Temple's bound for H₇⁶⁺ as a piece of the face-centred cubic lattice

Nuclei 1–7, each of charge 1, are fixed at (0,2,2), (1,0,1), (1,1,0), (1,2,1), (1,3,0), (2,2,2) and (3,2,1), in units of 2.5/√2. An electron in ℝ³, at distances r₁, …, r₇ from them, has H = −½Δ − 1/r₁ − … − 1/r₇ in atomic units. We enclose its ground energy E from a trial function's mean ⟨H⟩ and variance σ².

Bounds are rounded outwards (lower ones down, upper ones up), and gaps come from the printed numbers. Each basis's ⟨H⟩ and Eckart's numerator are rounded up, and ρ and Eckart's denominator down.

The point group C₂ makes the sites within {1,5}, {2,7} and {3,6} equivalent. The distances, which the sums use unrounded, are
site | to 1 | to 2 | to 3 | to 4 | to 5 | to 6 | to 7 | others' charge/distance, summed | ⟨H⟩ in its 1s orbital
1 | 0 | 4.33 | 4.33 | 2.5 | 4.33 | 3.54 | 5.59 | 1.55 | −2.04
2 | 4.33 | 0 | 2.5 | 3.54 | 5.59 | 4.33 | 5 | 1.52 | −2.01
3 | 4.33 | 2.5 | 0 | 2.5 | 3.54 | 4.33 | 4.33 | 1.78 | −2.26
4 | 2.5 | 3.54 | 2.5 | 0 | 2.5 | 2.5 | 3.54 | 2.17 | −2.63

The ground state has no node, so the group leaves it unchanged, and all trial functions below are invariant too. If ρ is at most the next level of that symmetry, then ⟨(H−E)(H−ρ)⟩ ≥ 0, so E ≥ ⟨H⟩ − σ²/(ρ − ⟨H⟩) once ⟨H⟩ < ρ. Birman–Schwinger with N Sturmian shells on each of the 7 sites and a bounded tail certifies these floors under the first three such levels:
N | lowest | second | third | time
2 | −4.53 | −4.51 | −4.50 | 30 ms
4 | −2.85 | −2.59 | −2.48 | 50 ms
6 | −2.72 | −2.28 | −2.04 | 0.2 s
8 | −2.70 | −2.24 | −1.96 | 0.8 s
10 | −2.693 | −2.223 | −1.940 | 3.4 s
So take ρ = −2.23.

As a first trial function u, add up
−e^(−0.12rᵢ²) + e^(−rᵢ²) for i = 1,5;
e^(−rᵢ²) for i = 2,7;
3e^(−rᵢ²) for i = 3,6;
5e^(−0.12r₄²) + 10e^(−r₄²).
With T = −½Δ and V = T − H, normalized u has ⟨T⟩ = 0.441, ⟨V⟩ = 3.058, ‖Tu‖² = 0.689, 2⟨Tu,Vu⟩ = 3.685 and ⟨V²⟩ = 10.261. So ⟨H⟩ is in [−2.617, −2.616] and σ² = ‖Hu‖² − ⟨H⟩² ≈ 0.689 − 3.685 + 10.261 − 6.848, from unrounded integrals, is at most 0.417, which gives E ≥ −2.617 − 0.417/0.386 ≥ −3.70.

Now give each site Gaussians with exponents 0.025×2.5ʲ, j = 0–31 for s, 1–10 for p, 1–6 for d and 2–4 for f, and keep their combinations of that symmetry; the interval integrals take 26 s. Temple uses the Ritz vector, and Lehmann's bound is Temple's maximized over the basis, which grows in j or in angular momentum, whichever gives the smaller σ². The split is the percentage of σ² within 0.12 of a site, from 0.12 to 1.2, and beyond 1.2 (uncertified).
basis | size | ⟨H⟩ | σ² ≤ | split | Temple | Lehmann | its gap/(−E)
s, j≤3 | 16 | −2.623 | 0.363 | 38/53/9 | −3.55 | −3.44 | 30%
s, j≤6 | 28 | −2.673 | 0.241 | 81/15/4 | −3.22 | −3.12 | 17%
s, j≤10 | 44 | −2.675 | 0.0639 | 69/16/15 | −2.82 | −2.81 | 5.0%
s, j≤15 | 64 | −2.6750 | 0.0247 | 20/40/40 | −2.731 | −2.720 | 1.7%
sp, j≤15 | 164 | −2.6865 | 0.00623 | 72/15/13 | −2.701 | −2.700 | 0.50%
sp, j≤20 | 184 | −2.68656 | 0.00225 | 22/42/36 | −2.6915 | −2.6910 | 0.17%
spd, j≤20 | 292 | −2.68692 | 0.000699 | 65/19/16 | −2.6885 | −2.6884 | 0.055%
spd, j≤25 | 312 | −2.686926 | 0.000300 | 19/43/38 | −2.68759 | −2.68749 | 0.021%
spdf, j≤25 | 384 | −2.686958 | 6.57×10⁻⁵ | 72/12/16 | −2.68711 | −2.68710 | 0.0053%
spdf, j≤31 | 408 | −2.6869582 | 2.30×10⁻⁵ | 18/37/45 | −2.687009 | −2.687001 | 0.0016%
In the last row Temple's bound is 2.30×10⁻⁵/0.457 ≈ 5.0×10⁻⁵ under ⟨H⟩, and beats the Sturmian floor −2.693.

Raising the top exponent from 6.1 to 238 divides σ² by 3.8 and lifts Temple's bound by 0.40, while the unrounded ⟨H⟩ moves by 0.002. A missing cusp costs variance in proportion to (charge × ψ)² at the site. The best ψ has |ψ| = 0.091 at {1,5}, |ψ| = 0.052 at {2,7}, |ψ| = 0.17 at {3,6} and |ψ| = 0.55 at {4}, which, counting every site, predicts shares of 4%, 2%, 15% and 79% (rounded to total 100%); within 0.12 of the sites, the row s, j≤6 has 5%, 1%, 13% and 81%.

Leaving out some of the 408 functions moves the two unrounded bounds as follows:
left out | ⟨H⟩ rises by | Lehmann falls by
j>10 | 6.7×10⁻⁶ | 0.083
exponents up to 0.0625 | 1.8×10⁻⁷ | 1.6×10⁻⁶
p | 0.00079 | 0.0072
d | 0.00015 | 0.0014
f | 3.2×10⁻⁵ | 0.00040
those on {1,5} | 0.0024 | 0.0047
those on {2,7} | 0.00093 | 0.0012
those on {3,6} | 0.0079 | 0.0092
those on {4} | 0.041 | 0.075

The second level's floor from N = 2, −4.51, is under E itself and can't serve as ρ. With ρ = −2.59 from N = 4, Temple's last gap would be 0.00024 in place of 5.0×10⁻⁵. Ignoring symmetry, ρ couldn't exceed the first excited level, about −2.289 (uncertified), which would widen the gap at least 1.1-fold. Lehmann's method with two levels under ρ = −1.94 gives E ≥ −2.686985. Its floor for the second level of this symmetry, with the second Ritz value, puts that level in [−2.212276, −2.212195], which is [0.47468, 0.47479] above E. By Eckart's inequality, at most (⟨H⟩ − E)/(ρ − E) ≤ 2.7×10⁻⁵/0.456 ≤ 6.0×10⁻⁵ of the last Ritz vector's squared norm lies outside the true state. Altogether −2.686985 ≤ E ≤ −2.6869582.